The monomer–dimer gas on the medial martini lattice with two types of bond

The infinite medial martini lattice has sites A to F in each cell (r₁,r₂). With a bare letter meaning cell 0, the bonds of type 1 are the translates of A–B, A–C, B–C, B–D, B–E, C–D, C–F, D–E and D–F; those of type 2 are the translates of A–E(1,−1), A–F(0,−1) and E–F(−1,0). Dimers cover bonds, no two sharing a site, with activity 2z on type 1 and z on type 2, where z = 1. Bound the pressure p = lim (ln Z)/N per site.

Bounds are rounded outwards (lower ones down, upper ones up). Gaps and percentages come from the printed numbers.

By Heilmann–Lieb the matching polynomial's roots are real, with squares x ≤ 4×6 = 24, as a path continues along bonds of total weight at most 6. So p is the mean of g(x) = ½ ln(1 + x), whose derivatives alternate in sign. By Godsil, ⟨xᵏ⟩ counts closed walks of length 2k on the tree of self-avoiding paths, each outward step weighted by its activity over z.

From A, E or F, the paths of 1, 2, … steps weigh 6, 34, 168, 672, 2400, and the closed walks of 2, 4, … steps 6, 6² + 2×2×6 + 2×5 = 70, 6³ + 2×6×34 + 2×2×6² + 2×5² + 168 = 986, then 15022 and 237722.
From B, C or D, the paths of 1, 2, … steps weigh 8, 40, 152, 608, 2720, and the closed walks of 2, 4, … steps 8, 8² + 2×2×4 + 2×2×6 = 104, 8³ + 2×8×40 + 2×2×4² + 2×2×6² + 152 = 1512, then 23016 and 359352.
With five rings of 3 bonds per cell, of total weight 33, the mean first departs from that on the tree of all non-reversing paths at k = 3: 1282 − 6×33/6 = 1249.

For k = 0, 1, …, the moments mₖ = ⟨xᵏ⟩ begin 1, 7, 87, 1249, 19019, 298537, 4775683, 77447713. The means of (24 − x)xᵏ begin 17, 81, 839, 10957, 157919, 2389205.

A Gauss, Radau or Lobatto rule replaces the spectrum by a few weighted nodes with the same moments up to order K, fixing none, one or both ends of x's range as nodes. The others are the roots of a polynomial that is orthogonal under the weight which vanishes at those ends. The rule integrates a Hermite interpolant of g, whose remainder has one sign, so rules with a node at 0 give lower bounds and the others upper bounds.
K = 1: Lobatto gives (17/24) g(0) + (7/24) g(24), so p ≥ 0.469.
   Gauss gives g(7), so p ≤ 1.040.
K = 2: Radau gives (38/87) g(0) + (49/87) g(87/7), so p ≥ 0.731.
   Radau gives (289/327) g(81/17) + (38/327) g(24) ≈ 0.7741 + 0.1870, so p ≤ 0.962.
K = 3: Lobatto gives 0.3825 g(0) + 0.5732 g(839/81) + 0.04427 g(24) ≈ 0 + 0.696 + 0.071, so p ≥ 0.767.
   Gauss, from the roots of 19x² − 320x + 587, gives 0.6123 g(2.095) + 0.3877 g(14.75) ≈ 0.3459 + 0.5344, so p ≤ 0.881.
K = 4: Radau, from the roots of 587x² − 12235x + 47326, gives 0.2694 g(0) + 0.4233 g(5.131) + 0.3073 g(15.71) ≈ 0 + 0.3838 + 0.4327, so p ≥ 0.816.
   Radau, from the roots of 3851x² − 59155x + 91798, gives 0.56994 g(1.7515) + 0.4157 g(13.61) + 0.01432 g(24) ≈ 0.2884 + 0.5574 + 0.0230, so p ≤ 0.869.
K = 5: Lobatto, from the roots of 45899x² − 899629x + 3109548, gives 0.2479 g(0) + 0.4145 g(4.481) + 0.33327 g(15.119) + 0.004331 g(24) ≈ 0 + 0.3526 + 0.4632 + 0.0070, so p ≥ 0.822.
   Gauss, from the roots of 6375x³ − 159643x² + 964790x − 826964, gives 0.4420 g(1.023) + 0.2973 g(7.830) + 0.2607 g(16.19) ≈ 0.156 + 0.324 + 0.371, so p ≤ 0.851.
K = 6: Radau, from the roots of 206741x³ − 6352365x² + 55782046x − 121563028, gives 0.2100 g(0) + 0.36669 g(3.2629) + 0.2133 g(10.84) + 0.21001 g(16.622) ≈ 0 + 0.2658 + 0.2636 + 0.3013, so p ≥ 0.830.
   Radau, from the roots of 4625407x³ − 108120087x² + 581581514x − 416231420, gives 0.4045 g(0.8431) + 0.3049 g(6.773) + 0.2889 g(15.76) + 0.001679 g(24) ≈ 0.124 + 0.313 + 0.407 + 0.003, so p ≤ 0.847.

Gaps are relative to the last row's midpoint, p ≈ 0.838, and some odd K are skipped.
K | p ≥ | p ≤ | gap/p
6 | 0.830 | 0.847 | 2.0%
7 | 0.8325 | 0.8412 | 1.0%
8 | 0.8358 | 0.8404 | 0.55%
10 | 0.8370 | 0.8385 | 0.18%
12 | 0.83751 | 0.83801 | 0.060%
13 | 0.83755 | 0.83783 | 0.033%
These rules and 13 exact moments took 0.2 s. The Mayer series begins 7/2 − 87/4 + 1249/6 − 19019/8 ≈ −2187, with growing terms. Over a range of z, K = 8 gives:
z | p ≥ | p ≤
1/4 | 0.421682 | 0.421766
1/2 | 0.61148 | 0.61232
1 | 0.8358 | 0.8404
2 | 1.086 | 1.102
4 | 1.353 | 1.392
10 | 1.722 | 1.808

The covered share of the sites is ρ = ⟨zx/(1 + zx)⟩. Its derivatives in x alternate too, and the rules without the top node are Padé approximants. These are the first few.
ρ ≤ 7z/(1 + 7z) = 0.8750
ρ ≥ 49z/(7 + 87z) ≥ 0.5212
ρ ≤ (133z + 587z²)/(19 + 320z + 587z²) ≤ 0.7776
ρ ≥ (4109z + 34576z²)/(587 + 12235z + 47326z²) ≥ 0.6431
ρ ≤ (44625z + 562876z² + 826964z³)/(6375 + 159643z + 964790z² + 826964z³) ≤ 0.7328
K = 13 gives 0.6965 ≤ ρ ≤ 0.6983. The Bethe approximation, which ignores rings, gives p ≈ 0.8456, and that lies 0.93% of p above the upper bound.